Random isotopes in a harmonic tetragonal lattice: the zero-point energy

Atoms of mass 1 on the infinite tetragonal lattice (square layers directly above one another) have one displacement x each. A site has 4 in-plane bonds and 2 interlayer bonds. A bond costs ½K(x_i − x_j)², with K = 4 (in-plane) and 1 (interlayer). Independently, with probability 1/5, each atom has its mass multiplied by 3.
Bound the quantum ground-state energy per atom, e, with ħ = 1.

Bounds and ranges, including those in percent, are rounded outwards (lower ends down, upper ends up). Gaps and other percentages come from the printed bounds.

Let ξ = 1 or 1/3 be the factor on an atom's inverse mass, so that ξ_k = ⟨ξᵏ⟩ = 13/15, 37/45, 109/135, 65/81. With D the force-constant matrix in mass-weighted coordinates, e = ½ tr √D per atom. This is 2.05421 to 2.05431 if every ξ = 1, and 1.18600 to 1.18606 if every ξ = 1/3. It is jointly concave in the ξ's and, as a trace norm, jointly convex in their square roots. By Jensen's inequality, the uniform crystal with ξ = 13/15 gives e ≤ 1.9125, and that with ξ = 0.838 ≤ ⟨√ξ⟩² gives e ≥ 1.8804. The latter is also the energy of two pure domains, up to rounding.

At most μ₀ = 1 mode per atom can have ω > 0. The moments μ_k = tr Dᵏ per atom are sums over closed walks on the atoms. Staying has the weight 18/m, and stepping along a bond −K/m. Using one atom j times brings a factor ξ_j:
μ₁ = 18ξ₁ = 15.6
μ₂ = 324ξ₂ + 66ξ₁² = 23698/75
μ₃ = 5832ξ₃ + 3564ξ₁ξ₂ = 7248.48
μ₄ = 104976ξ₄ + 85536ξ₁ξ₃ + 43794ξ₂² + 6660ξ₁²ξ₂ + 2304ξ₁⁴ ≈ 179113.9

Now 2e sums ω over the modes, and μ_k sums ω²ᵏ. By Hölder's inequality, e ≤ ½√(μ₀μ₁) ≤ 1.9749 and e ≥ ½√(μ₁³/μ₂) ≥ 1.7331. Polynomials that are nonnegative for ω ≥ 0 and have no odd power beyond ω, summed over the modes, do better:
(ω − 3)²(ω − 5)²(ω² + 16ω + 79) = ω⁶ − 83ω⁴ + 3811ω² − 15360ω + 17775 ≥ 0, so 30720e ≤ 17775μ₀ + 3811μ₁ − 83μ₂ + μ₃, or e ≤ 1.8962.
ω(ω − 4)²(ω − 5)²(101ω³ + 1818ω² + 11821ω + 29160) = 101ω⁸ − 8682ω⁶ + 291381ω⁴ − 5769200ω² + 11664000ω ≥ 0, so 23328000e ≥ 5769200μ₁ − 291381μ₂ + 8682μ₃ − 101μ₄, or e ≥ 1.8334.

Such polynomials with n double roots need the moments up to μ_2n, and the best roots are Gauss nodes. The moments are exact, from an expansion in the fluctuations of ξ with the listed number of terms.
n | μ_2n/μ_(2n−1) | terms | e ≥ | e ≤ | gap/upper bound | seconds from n − 1 to n
2 | 24.7 | 520 | 1.840 | 1.896 | 3.0% | 0.004
3 | 27.0 | 4392 | 1.8684 | 1.8855 | 0.91% | 0.01
4 | 28.5 | 34744 | 1.8764 | 1.8834 | 0.37% | 0.1
5 | 29.4 | 266504 | 1.8793 | 1.8827 | 0.18% | 0.8
6 | 30.1 | 2018512 | 1.88059 | 1.88240 | 0.096% | 8
In all, 1.88059 ≤ e ≤ 1.88240.

The random mixture lies at most 0.098% above two pure domains. At other probabilities, with n = 5 or the domains for the lower bound:
probability | μ₁ | μ₂ | e ≥ | e ≤ | excess over domains
0.1 | 16.8 | 26452/75 | 1.96738 (domains) | 1.96880 | at most 0.072%
0.25 | 15 | 1787/6 | 1.83715 (domains) | 1.83955 | at most 0.14%
0.5 | 12 | 628/3 | 1.6201 (domains) | 1.6232 | at most 0.20%
0.75 | 9 | 124.5 | 1.40305 (domains) | 1.40553 | at most 0.18%
0.9 | 7.2 | 75.36 | 1.27282 (domains) | 1.27433 | at most 0.12%